Local-energy lower bounds in the ¹S sector of charges −1, −1, +5 with masses 1, 1, 8

Particles 1, 2 and 3 have charges −1, −1, +5 and masses 1, 1, 8, and move in continuous space. The first two are identical, with spin ½. With ħ = 1,
H = p₁²/2 + p₂²/2 + p₃²/16 − 5/r₁ − 5/r₂ + 1/r₁₂,
where r₁ and r₂ are measured from particle 3 and p₃ = −p₁ − p₂.
The ¹S sector has L = 0, even parity and symmetry in the positions of 1 and 2. Its continuum starts at E∞ = −100/9, the 1s energy of the pair (1, 3), whose reduced mass is 8/9. Bound the bottom E₁ of its spectrum from below without knowing any higher level, with gaps relative to the binding energy B = E∞ − E₁.

Bounds and the final range are rounded outwards (lower ends down, upper ends up). Gaps come from the printed numbers.

Barta's inequality. Take φ = exp(−S), which needn't be normalizable. Writing ψ = φf gives ⟨H⟩ = ∫ |φ|² Σᵢ|∇ᵢf|²/(2mᵢ) + ⟨Hφ/φ⟩, so E₁ is at least the infimum of the local energy Hφ/φ = V + Σᵢ(ΔᵢS − |∇ᵢS|²)/(2mᵢ). The poles of the potential V cancel if S's slope in each distance is exactly that pair's reduced mass times its attraction, here (8/9) × 5 and −0.5 × 1. That gives S₀ = (40/9)r₁ + (40/9)r₂ − 0.5r₁₂ and, with θᵢ the angle at particle i,
Hφ/φ = −809/36 + (20/9) cos θ₁ + (20/9) cos θ₂ − (200/81) cos θ₃.
This is least on a straight line, since a stationary triangle would need all three cosines' coefficients to share a strict sign. With particle 1, 2 or 3 in the middle it is −8081/324, −8081/324 or −5041/324, so E₁ ≥ −8081/324. Dropping the repulsion and p₃² gives −25, which is worse. From above, 145 Hylleraas terms give E₁ ≤ −19.57343, which sets the scale B ≈ 8.462.

Cubic corrections. Take S = S₀ + P/(ℓ² + r₁² + r₂²) with ℓ = 0.5, where the cubic P leaves those slopes unchanged wherever two particles meet. Hφ/φ is concave in P, so the best P solves a convex problem. Its terms were dropped one at a time, always the one least missed on a sample of triangles. The table admits them in the reverse order, and gives the best bound so far:
term added | E₁ ≥ | gap/B
r₁₂² | −8081/324 | 0.63
(r₁³ + r₂³) | −22.45 | 0.34
(r₁ + r₂)(r₁r₂ − r₁₂²) | −21.77 | 0.26
[r₁r₂(r₁ + r₂ − r₁₂) + r₁₂(r₁² + r₂²)/2] | −21.67 | 0.25
r₁₂³ | −21.14 | 0.19
(r₁² + r₂²) | −20.98 | 0.17
With all the terms, ℓ = 0.2 gives −21.38, ℓ = 1 gives −21.05 and ℓ = 3 gives −21.76.

Certificates. Clearing denominators turns Hφ/φ − E into a polynomial of degree 11, and its Bernstein coefficients are checked to be nonnegative on boxes of size and shape that cover all triangles, however large. With P's coefficients rounded, which can cost a little,
P = 0.27r₁₂² − 0.83(r₁³ + r₂³) proves E₁ ≥ −22.53;
P = 0.24r₁₂² − 0.55(r₁³ + r₂³) − 0.12(r₁ + r₂)(r₁r₂ − r₁₂²) proves E₁ ≥ −21.8;
P = 0.15(r₁² + r₂²) + 0.17r₁₂² − 0.8(r₁³ + r₂³) − 0.2r₁₂³ − 0.4(r₁ + r₂)(r₁r₂ − r₁₂²) + 0.45[r₁r₂(r₁ + r₂ − r₁₂) + r₁₂(r₁² + r₂²)/2] proves E₁ ≥ −21.03. On a few triangles, the local energy of S₀ compares as follows with that for the last P, whose three parts use the unrounded slopes:
r₁, r₂, r₁₂ | Hφ/φ for S₀ | S's three slopes | V | terms linear in S | quadratic term | Hφ/φ
0.2, 0.4, 0.4 | −20.6 | 4.40, 3.98, 0.0356 | −35.0 | 35.2 | −20.5 | −20.3
0.2, 1, 0.8 | −24.9 | 4.50, 3.51, 0.120 | −28.75 | 29.61 | −20.16 | −19.30
0.2, 1, 1.2 | −15.6 | 4.55, 3.46, 0.151 | −29.17 | 29.72 | −17.67 | −17.12
0.4, 0.6, 0.8 | −18.4 | 4.21, 3.75, 0.197 | −19.6 | 18.0 | −18.7 | −20.3
0.6, 0.8, 1 | −19.4 | 4.10, 3.71, 0.195 | −13.58 | 12.24 | −18.30 | −19.64
0.8, 1, 0.2 | −24.9 | 4.21, 3.89, −0.320 | −6.3 | 7.2 | −20.7 | −19.8

What holds the cubic bound down at ℓ = 0.5. The dual optimum (uncertified) is a distribution over the triangles where Hφ/φ is least, here with r₁ ≤ r₂. Each row merges nearby triangles and shows the heaviest:
weight | r₁, r₂, r₁₂
54% | 0.352, 0.352, 0.587
18% | infinitely large, as 0.60 : 1.00 : 0.40 (flat)
17% | 0.001, 0.330, 0.329 (flat)
11% | 0.148, 0.241, 0.093 (flat)
< 1% | all others

Higher degrees. Take S = S₀ + P/(ℓ² + r₁² + r₂²)ⁿ, with P of degree 2n + 1 and ℓ from a coarse scan:
n | coefficients | ℓ | E₁ ≥ | gap/B | seconds
1 | 6 | 0.5 | −20.98 | 0.17 | 0.5
2 | 23 | 0.5 | −19.783 | 0.025 | 2
3 | 55 | 0.3 | −19.6174 | 0.0052 | 10
4 | 106 | 0.3 | −19.58229 | 0.0010 | 40
So −19.58229 ≤ E₁ ≤ −19.57343. The binding energy lies between 8.46231 and 8.47118.